H₄³⁺ as a centred triangle, lowest π state: a lower bound from the local energy of a combination of Slater functions

An electron moves around these fixed nuclei, with positions (x, y, z) in bohr:
  1: charge 1 at (0, 0, 0)
  2: charge 1 at (4, 0, 0)
  3: charge 1 at (−2, 3.46, 0)
  4: charge 1 at (−2, −3.46, 0)
E is the lowest level that is odd in z. In atomic units, without the constant repulsion between the nuclei, H = −∇²/2 + V, where V is the sum over the nuclei of −(charge)/(distance from the nucleus). The lowest such state is χ = z times a positive function, as it has no nodes beyond those that its symmetry forces. Since ∇²χ = 0, ∇²(χf) = χΔf, where Δf = ∇²f + 2∇χ·∇f/χ.
A variational calculation with many Gaussians gives E ≈ −0.7435 (computed). The task is to prove a lower bound without a basis set.

Terms that are alike share a coefficient, and are written as sums:
  Σ is over all the nuclei
  Σ_A is over nucleus 1
  Σ_B is over nuclei 2, 3 and 4
  Σ_K is over the pairs (1, 2), (1, 3) and (1, 4), 4.0 apart
Inside a sum, a is the electron's distance from the first nucleus and b from the second. So |∇a| = 1 and Δa = 4/a, and c = ∇a·∇b is the cosine of the angle between the directions to the two nuclei. Also r² = x² + y² + z².

For a positive function P, which may have cusps but no kink across a surface, the local energy of φ = χP is
  W = Hφ/φ = V − ΔP/(2P).
For any state ψ of this symmetry, integration by parts gives ⟨ψ|H − W|ψ⟩ = ∫|∇ψ − ψ∇φ/φ|²/2 ≥ 0, so E ≥ inf W (Barta's inequality). If P is a linear combination of fixed functions, W ≥ a given bound is one linear constraint on the coefficients for each point, so the best bound comes from linear programs, and needs no integrals. Only a few constraints are active. Adding a multiple of f to P changes W at the rate ((V − W)f − Δf/2)/P. The sum of these rates, weighted by the active constraints' Lagrange multipliers, is the rate at which the best bound starts to change, so it gives the coefficient's sign. The exception is an f that outgrows P far away, as a negative coefficient would then make P negative. Limits are for ε → 0⁺. Where W diverges, the constraint is that its leading coefficient is not negative, and the rates are those of that coefficient. The rates use the printed coefficients. Multipliers and optimized values are only computed. The multipliers add up to 1, apart from those where W diverges, and negligible ones are left out. “Proved” means that P > 0 and W ≥ the bound were verified for all configurations by interval arithmetic on boxes, with 1/r as a coordinate far away, and with each pole bounded through its coefficient. Proved bounds are rounded down, and the gaps and their percentages come from the bounds and E as printed.

Far away, W tends to −k²/2 if P falls off as exp(−kr), so the bound can only approach E if k ≤ √(−2E) ≈ 1.22. Start with equal orbitals on all the nuclei, P = Σ(exp(−a)). At a nucleus, W has a pole with coefficient 2/P minus the charge. For one nucleus of each kind:
  nucleus 1: P ≈ 1.055, coefficient 0.896
  nucleus 2: P ≈ 1.020, coefficient 0.961
No pole is negative, and E ≥ −0.931 is proved, which leaves a gap of 0.19 to the computed E. W is lowest at (−2.7, 0, 0), 2.7 from nucleus 1, which is constraint (1).

Each new term comes from a scan of simple ones, with exponents and constants sized from the variational calculation. Every candidate in turn is added, with all the coefficients roughly optimized, and is set aside if that fails or makes them very large. One of the rest is picked by how close its bound comes to the computed E, with a penalty for a long formula. The other candidates shown are sampled afterwards, favouring those that gain, but leaving out any that beat it or nearly tie. Pairs of the candidates shown are tried too, though some may be skipped. A pair is kept only if it looks clearly better than those tried that include the term picked and have no tiny coefficient. The search also tries dropping a term that it added earlier. These tries are reported only when they are adopted.

Round 1. About 50 candidates are tried for a term βf, including these:
  f = Σ_K(exp(−0.8a − 0.2b)), Δf = Σ_K((−3.2/a − 0.8/b + 0.04(17 + 8c)) exp(−0.8a − 0.2b)).
  f = Σ_A(exp(−a)), Δf = Σ_A((1 − 4/a) exp(−a)).
  f = Σ_K(ab exp(−0.5a − 0.5b)), Δf = Σ_K((4a/b + 4b/a − 3a − 3b + 2c + 0.5ab − ac − bc + 0.5abc) exp(−0.5a − 0.5b)). It outgrows P far away, so β ≥ 0.
  f = Σ_K((a² − b²) exp(−1.5a)), Δf = Σ_K((−12a + 6b²/a + 2.25a² − 2.25b² + 6bc) exp(−1.5a)).
  f = Σ_A(a² exp(−1.5a)), Δf = Σ_A((10 − 12a + 2.25a²) exp(−1.5a)).
With all the coefficients optimized again:
  f | rate at (1) | best β | bound
  Σ_K(exp(−0.8a − 0.2b)) | 0.16 | 2.1 | −0.851
  Σ_A(exp(−a)) | 0.045 | 1.3 | −0.903
  Σ_K(ab exp(−0.5a − 0.5b)) | 0.90 | 0.017 | −0.919
  Σ_K((a² − b²) exp(−1.5a)) | 1.1 | 0.0099 | −0.918
  Σ_A(a² exp(−1.5a)) | 0.26 | 0.62 | −0.859
Keep Σ_K(exp(−0.8a − 0.2b)), so that P = Σ(exp(−a)) + β Σ_K(exp(−0.8a − 0.2b)).
With β = 2, E ≥ −0.852 is proved, which leaves a gap of 0.11.
At the optimum, the active constraint is:
  (1) (−2.5, 1.3, 0), 2.2 from nucleus 3: multiplier 1

Round 2. About 45 candidates are tried for a term γf, including these:
  f = Σ_A(a exp(−a)), Δf = Σ_A((4/a − 6 + a) exp(−a)). It outgrows P far away, so γ ≥ 0.
  f = Σ_A(a exp(−1.5a)), Δf = Σ_A((4/a − 9 + 2.25a) exp(−1.5a)).
  f = Σ_K((a² − b²) exp(−3a)), Δf = Σ_K((−24a + 12b²/a + 9a² − 9b² + 12bc) exp(−3a)).
  f = Σ_K((a − b)² exp(−0.5a − 0.5b)), Δf = Σ_K((8(a − b)/a − 2(a − b)²/a − 8(a − b)/b − 2(a − b)²/b + 4(1 − c) + 0.5(1 + c)(a − b)²) exp(−0.5a − 0.5b)).
  f = Σ_K((a² − b²) exp(−1.5a)).
  f = Σ_B(a exp(−a)), Δf = Σ_B((4/a − 6 + a) exp(−a)). It outgrows P far away, so γ ≥ 0.
With all the coefficients optimized again:
  f | rate at (1) | best γ | bound
  Σ_A(a exp(−a)) | −0.00057 | no gain (meaning under about 1% of what is left to gain)
  Σ_A(a exp(−1.5a)) | −0.0086 | −7.3 | −0.814
  Σ_K((a² − b²) exp(−3a)) | 0.061 | no gain
  Σ_K((a − b)² exp(−0.5a − 0.5b)) | −0.43 | −0.20 | −0.787
  Σ_K((a² − b²) exp(−1.5a)) | 0.58 | 0.031 | −0.836
  Σ_B(a exp(−a)) | 0.039 | 0.14 | −0.848
Keep Σ_K((a − b)² exp(−0.5a − 0.5b)), so that P = Σ(exp(−a)) + β Σ_K(exp(−0.8a − 0.2b)) + γ Σ_K((a − b)² exp(−0.5a − 0.5b)).
With γ = −0.2 and β = 2, E ≥ −0.788 is proved, which leaves a gap of 0.045.
At the optimum, the active constraints are:
  (1) (0, 0, 3), 3.0 from nucleus 1: multiplier 0.67
  (2) (−3.5, 1.7, 0), 2.3 from nucleus 3: multiplier 0.33

Round 3. So far k = 1. Try other values in P = Σ(exp(−ka)) + β Σ_K(exp(−0.8ka − 0.2kb)) + γ Σ_K((a − b)² exp(−0.5ka − 0.5kb)), optimizing the coefficients for each:
  k = 0.87: −0.787
  k = 0.97: −0.781
  k = 1: −0.787
  k = 1.1: −0.823
  k = 1.2: −0.881
Keep k = 0.97, so that P = Σ(exp(−0.97a)) + β Σ_K(exp(−0.776a − 0.194b)) + γ Σ_K((a − b)² exp(−0.485a − 0.485b)).
With γ = −0.19 and β = 1.9, E ≥ −0.783 is proved, which leaves a gap of 0.040.
At the optimum, the active constraints are:
  (1) (0, 0, 2.8), 2.8 from nucleus 1: multiplier 0.63
  (2) (−3.3, 1.7, 0), 2.2 from nucleus 3: multiplier 0.35
  (3) (−3.4, 0, 0), 3.4 from nucleus 1: multiplier 0.02

Round 4. About 45 candidates are tried for a term δf, including these:
  f = Σ_K(exp(−0.97a)/(3 + b)), Δf = Σ_K((−3.88/(a(3 + b)) + 0.9409/(3 + b) − 4/(b(3 + b)²) + 1.94c/(3 + b)² + 2/(3 + b)³) exp(−0.97a)).
  f = Σ_A(a exp(−0.97a)), Δf = Σ_A((4/a − 5.82 + 0.9409a) exp(−0.97a)). It outgrows P far away, so δ ≥ 0.
  f = Σ_B(exp(−0.97a)/(10 + a)), Δf = Σ_B((−3.88/(a(10 + a)) + 0.9409/(10 + a) − 4/(a(10 + a)²) + 1.94/(10 + a)² + 2/(10 + a)³) exp(−0.97a)).
  f = Σ_A(a² exp(−0.97a)), Δf = Σ_A((10 − 7.76a + 0.9409a²) exp(−0.97a)). It outgrows P far away, so δ ≥ 0.
  f = Σ_K(b exp(−0.97a)), Δf = Σ_K((4/b − 3.88b/a + 0.9409b − 1.94c) exp(−0.97a)). It outgrows P far away, so δ ≥ 0.
With all the coefficients optimized again:
  f | rates at (1), (2), (3) | weighted sum | best δ | bound
  Σ_K(exp(−0.97a)/(3 + b)) | −0.00016, −0.0089, −0.0062 | −0.0033 | −4.6 | −0.770
  Σ_A(a exp(−0.97a)) | 0.081, −0.042, 0.014 | 0.037 | 0.31 | −0.774
  Σ_B(exp(−0.97a)/(10 + a)) | −0.0019, 0.0048, −0.0029 | 0.00043 | 15 | −0.781
  Σ_A(a² exp(−0.97a)) | 0.16, −0.087, 0.094 | 0.072 | 0.023 | −0.781
  Σ_K(b exp(−0.97a)) | 0.214, −0.344, −0.143 | 0.012 | no gain
Keep Σ_K(exp(−0.97a)/(3 + b)), so that P = Σ(exp(−0.97a)) + β Σ_K(exp(−0.776a − 0.194b)) + γ Σ_K((a − b)² exp(−0.485a − 0.485b)) + δ Σ_K(exp(−0.97a)/(3 + b)).
With δ = −4.6, γ = −0.16 and β = 2.7, E ≥ −0.771 is proved, which leaves a gap of 0.028.
At the optimum, the active constraints are:
  (1) (−3.2, 1.5, 0), 2.3 from nucleus 3: multiplier 0.62
  (2) (0, 0, 1.9), 1.9 from nucleus 1: multiplier 0.38
  (3) (ε, 0, 0), on nucleus 1: the coefficient of 1/ε in W, multiplier 0.0049

Round 5. About 40 candidates are tried for a term ηf, including these:
  f = Σ_A(a exp(−3a)), Δf = Σ_A((4/a − 18 + 9a) exp(−3a)).
  f = Σ_K(b² exp(−0.97a)), Δf = Σ_K((10 − 3.88b²/a + 0.9409b² − 3.88bc) exp(−0.97a)). It outgrows P far away, so η ≥ 0.
  f = Σ_K(exp(−0.97b)/(10 + a)), Δf = Σ_K((−3.88/(b(10 + a)) + 0.9409/(10 + a) − 4/(a(10 + a)²) + 1.94c/(10 + a)² + 2/(10 + a)³) exp(−0.97b)).
  f = Σ_K(b exp(−0.97a)). It outgrows P far away, so η ≥ 0.
  f = Σ_B(exp(−1.5a)), Δf = Σ_B((2.25 − 6/a) exp(−1.5a)).
  f = Σ_K((b − a) exp(−0.97b)), Δf = Σ_K((−4/a + 4/b − 3.88(b − a)/b + 1.94(c − 1) + 0.9409(b − a)) exp(−0.97b)).
With all the coefficients optimized again:
  f | rates at (1), (2), (3) | weighted sum | best η | bound
  Σ_A(a exp(−3a)) | −0.00077, −0.0087, −1.2 | −0.0097 | −0.18 | −0.7701
  Σ_K(b² exp(−0.97a)) | −1.4, 0.84, 26 | −0.42 | no gain
  Σ_K(exp(−0.97b)/(10 + a)) | 0.0027, −0.0026, −0.0029 | 0.00067 | 17 | −0.7691
  Σ_K(b exp(−0.97a)) | −0.34, 0.42, 6.5 | −0.019 | no gain
  Σ_B(exp(−1.5a)) | −0.013, −0.0063, −0.0044 | −0.010 | −0.11 | −0.7695
  Σ_K((b − a) exp(−0.97b)) | 0.17, −0.0017, −0.073 | 0.10 | 0.080 | −0.7653
Keep Σ_K((b − a) exp(−0.97b)), so that P = Σ(exp(−0.97a)) + β Σ_K(exp(−0.776a − 0.194b)) + γ Σ_K((a − b)² exp(−0.485a − 0.485b)) + δ Σ_K(exp(−0.97a)/(3 + b)) + η Σ_K((b − a) exp(−0.97b)).
With η = 0.08, δ = −5, γ = −0.137 and β = 2.71, E ≥ −0.766 is proved, which leaves a gap of 0.023.
At the optimum, the active constraints are:
  (1) (−3.3, 0, 0), 3.3 from nucleus 1: multiplier 0.62
  (2) (0, 0, 2.1), 2.1 from nucleus 1: multiplier 0.31
  (3) (−2.6, 2.5, 0), 1.1 from nucleus 3: multiplier 0.07
  (4) (ε, 0, 0), on nucleus 1: the coefficient of 1/ε in W, multiplier 0.015

Round 6. About 40 candidates are tried for a term ζf, including these:
  f = Σ_K(ab exp(−1.5a − 1.5b)), Δf = Σ_K((4a/b + 4b/a − 9a − 9b + 2c + 4.5ab − 3ac − 3bc + 4.5abc) exp(−1.5a − 1.5b)).
  f = Σ_B(exp(−1.5a)).
  f = Σ_B(exp(−3a)), Δf = Σ_B((9 − 12/a) exp(−3a)).
With all the coefficients optimized again:
  f | rates at (1), (2), (3), (4) | weighted sum | best ζ | bound
  Σ_K(ab exp(−1.5a − 1.5b)) | −0.0019, −0.0019, 0.0065, −0.034 | −0.0018 | −2.2 | −0.7623
  Σ_B(exp(−1.5a)) | −0.016, −0.0060, 0.42, −0.0043 | 0.018 | 0.11 | −0.7647
  Σ_B(exp(−3a)) | −0.00036, −0.000029, 0.0089, −0.000011 | 0.00039 | no gain
Keep Σ_K(ab exp(−1.5a − 1.5b)), so that P = Σ(exp(−0.97a)) + β Σ_K(exp(−0.776a − 0.194b)) + γ Σ_K((a − b)² exp(−0.485a − 0.485b)) + δ Σ_K(exp(−0.97a)/(3 + b)) + η Σ_K((b − a) exp(−0.97b)) + ζ Σ_K(ab exp(−1.5a − 1.5b)).
With ζ = −2, η = 0.1, δ = −5, γ = −0.117 and β = 2.5, E ≥ −0.7627 is proved, which leaves a gap of 0.019.

Round 7. About 40 candidates are tried for a term κf, including these:
  f = Σ_K((a + b)² exp(−0.485a − 0.485b)), Δf = Σ_K((8(a + b)/a − 1.94(a + b)²/a + 8(a + b)/b − 1.94(a + b)²/b + 4(1 + c) − 3.88(1 + c)(a + b) + 0.47045(1 + c)(a + b)²) exp(−0.485a − 0.485b)). It outgrows P far away, so κ ≥ 0.
  f = Σ_A(a² exp(−1.5a)).
  f = Σ_K(exp(−0.97b)/(3 + a)), Δf = Σ_K((−3.88/(b(3 + a)) + 0.9409/(3 + a) − 4/(a(3 + a)²) + 1.94c/(3 + a)² + 2/(3 + a)³) exp(−0.97b)).
  f = z² exp(−1.5√(20 + r²)), Δf = (6 + 2.25r²z²/(20 + r²) + 1.5r²z²/((20 + r²)√(20 + r²)) − 13.5z²/√(20 + r²)) exp(−1.5√(20 + r²)).
  f = Σ_K(exp(−0.485a − 0.97b)), Δf = Σ_K((−1.94/a − 3.88/b + 0.235225(5 + 4c)) exp(−0.485a − 0.97b)).
  f = Σ_A(a exp(−0.97a)). It outgrows P far away, so κ ≥ 0.
  f = Σ_A(a³ exp(−0.97a)), Δf = Σ_A((18a − 9.7a² + 0.9409a³) exp(−0.97a)). It outgrows P far away, so κ ≥ 0.
With all the coefficients optimized again:
  f | best κ | bound
  Σ_K((a + b)² exp(−0.485a − 0.485b)) | no gain
  Σ_A(a² exp(−1.5a)) | 0.14 | −0.7605
  Σ_K(exp(−0.97b)/(3 + a)) | 4.8 | −0.7588
  z² exp(−1.5√(20 + r²)) | −1.5 | −0.7601
  Σ_K(exp(−0.485a − 0.97b)) | 0.93 | −0.7593
  Σ_A(a exp(−0.97a)) | no gain
  Σ_A(a³ exp(−0.97a)) | no gain
Keep Σ_K(exp(−0.97b)/(3 + a)), so that P = Σ(exp(−0.97a)) + β Σ_K(exp(−0.776a − 0.194b)) + γ Σ_K((a − b)² exp(−0.485a − 0.485b)) + δ Σ_K(exp(−0.97a)/(3 + b)) + η Σ_K((b − a) exp(−0.97b)) + ζ Σ_K(ab exp(−1.5a − 1.5b)) + κ Σ_K(exp(−0.97b)/(3 + a)).
With κ = 5, ζ = −7.7, η = 0.12, δ = −8, γ = −0.238 and β = 5.11, E ≥ −0.7591 is proved, which leaves a gap of 0.016.

In all, P = Σ(exp(−0.97a)) + 5.11 Σ_K(exp(−0.776a − 0.194b)) − 0.238 Σ_K((a − b)² exp(−0.485a − 0.485b)) − 8 Σ_K(exp(−0.97a)/(3 + b)) + 0.12 Σ_K((b − a) exp(−0.97b)) − 7.7 Σ_K(ab exp(−1.5a − 1.5b)) + 5 Σ_K(exp(−0.97b)/(3 + a))
gives E ≥ −0.7591. The gap is 2.1% of the binding energy, −E.